How much charge puts CB¹⁰⁺'s 3dδ level at −4.5?

An electron in ℝ³ has H = −½Δ − λ(6/r_A + 5/r_B) in atomic units, with A and B fixed 0.5 apart. 3dδ is the lowest level with axial angular momentum 2. We enclose the coupling λ at which its energy is −4.5.

Bounds are rounded outwards (lower ones down, upper ones up), and the denominator ⟨P·WP⟩ is rounded down. Gaps come from the printed bounds.

Put ξ = (r_A+r_B)/0.5, η = (r_B−r_A)/0.5 and ψ = (x+iy)²e^(−0.75ξ)P(ξ,η), with AB along z. Times 2r_Ar_B, the equation becomes LP = λWP, with W = 5.5ξ + 0.5η ≥ 5 and
LP = −(ξ²−1)(P_ξξ − 1.5P_ξ) − 6ξ(P_ξ − 0.75P) − (1−η²)(P_ηη − 0.5625P) + 6ηP_η.
L is symmetric for the weight [(ξ²−1)(1−η²)]²e^(−1.5ξ), under which ξ and η are independent, with ⟨ξ⟩ = 145/39, ⟨ξ²⟩ = 619/39, ⟨ξ³⟩ = 9023/117, ⟨ξ⁴⟩ = 148199/351, ⟨η²⟩ = 1/7, ⟨η⁴⟩ = 1/21, ⟨η⁶⟩ = 5/231 and ⟨η⁸⟩ = 5/429.

λ is the lowest eigenvalue of this problem, and Temple's bound needs a floor ρ under the second. The values of 1/λ are the eigenvalues of the attraction relative to −½Δ + 4.5. For one charge Z they are (1/3)Z times 1/3 (once), 1/4, 1/5, …, from hydrogen's levels at m = 2. By Weyl's inequality, the sum's second is at most A's second plus B's first. So 1/λ₂ ≤ (2)(1/4) + (5/3)(1/3), and ρ = 18/19 will do. Adding the two top ones already gives λ ≥ 9/11.

L acts as
L(1) = 0.5625 + 4.5ξ − 0.5625η²,
L(ξ) = −1.5 − 5.4375ξ + 6ξ² − 0.5625ξη²,
L(η) = 6.5625η + 4.5ξη − 0.5625η³,
L(η²) = −2 + 14.5625η² + 4.5ξη² − 0.5625η⁴,
so P = 51 + ξ + 4η + 2η² has LP = 23.1875 + 224.0625ξ + 26.25η + 6ξ² + 18ξη + 0.4375η² + 8.4375ξη² − 2.25η³ − 1.125η⁴ and WP = 280.5ξ + 25.5η + 5.5ξ² + 22.5ξη + 2η² + 11ξη² + η³.
Then ⟨P·LP⟩/⟨P·WP⟩ ≈ 53206.047/63243.450, the mean, is between 0.841289 and 0.84129, so λ ≤ 0.84129. The residual f = LP − 0.84WP is
23.1875 − 11.5575ξ + 4.83η + 1.38ξ² − 0.9ξη − 1.2425η² − 0.8025ξη² − 3.09η³ − 1.125η⁴.
Averaged over η, f² is about 529.211 − 536.798ξ + 199.732ξ² − 32.2151ξ³ + 1.90440ξ⁴, and its exact coefficients give ⟨f²⟩ ≤ 23.2. The variance is at most ⟨f²/W⟩/⟨P·WP⟩, and W ≥ 5 puts that under 23.2/(5×63243.450) ≤ 7.34×10⁻⁵. Temple's bound, mean − variance/(ρ − mean), is λ ≥ 0.841289 − 7.34×10⁻⁵/(18/19 − 0.84129) ≥ 0.84059.

Goerisch's device recovers what W ≥ 5 wastes: for any polynomial w, ⟨f²/W⟩ ≤ 2⟨fw⟩ − ⟨Ww²⟩ + ⟨(f−Ww)²⟩/5. From 4.64 at w = 0, the best w of degrees (0,1) in ξ and η gives 4.21 (λ ≥ 0.840661), (1,2) gives 2.89 (λ ≥ 0.840858), (1,4) gives 2.88 (λ ≥ 0.840859), (2,6) gives 1.52 (λ ≥ 0.841062) and (4,8) gives 1.08 (λ ≥ 0.841128).

At w = 0, dropping any term but the 51 from 51 + ξ + 4η + 2η² leaves [0.8386, 0.8416] without ξ, [0.8384, 0.8415] without 4η and [0.8397, 0.8414] without 2η².

Lehmann's method maximizes Temple's bound over all P of given degrees in ξ and η, still with ρ = 18/19. The small w has the same degrees as P, and the large w, which the gap refers to, one more in ξ and two more in η. Each row raises whichever degree turns out to help more.
degrees | λ ≥ (small w) | λ ≥ (large w) | λ ≤ | gap/λ | time
(0,0) | 0.8359 | 0.8396 | 0.8418 | 0.26% | 2 ms
(1,0) | 0.8380 | 0.8404 | 0.8416 | 0.14% | 3 ms
(1,1) | 0.84007 | 0.84087 | 0.84133 | 0.055% | 6 ms
(1,2) | 0.84088 | 0.84108 | 0.84129 | 0.025% | 20 ms
(2,2) | 0.841180 | 0.841221 | 0.841271 | 0.0059% | 40 ms
(3,2) | 0.841242 | 0.841254 | 0.841269 | 0.0018% | 40 ms
(4,2) | 0.8412588 | 0.8412631 | 0.8412680 | 0.00058% | 60 ms
(5,2) | 0.8412636 | 0.8412658 | 0.8412679 | 0.00025% | 90 ms

By scaling, charges 6 and 5 at the distance 0.5λ have the energy (−4.5)/λ². By the virial theorem, distance times energy falls as they part, so CB¹⁰⁺ at 0.5 has 3dδ below (−4.5)/0.841268 ≤ −5.349.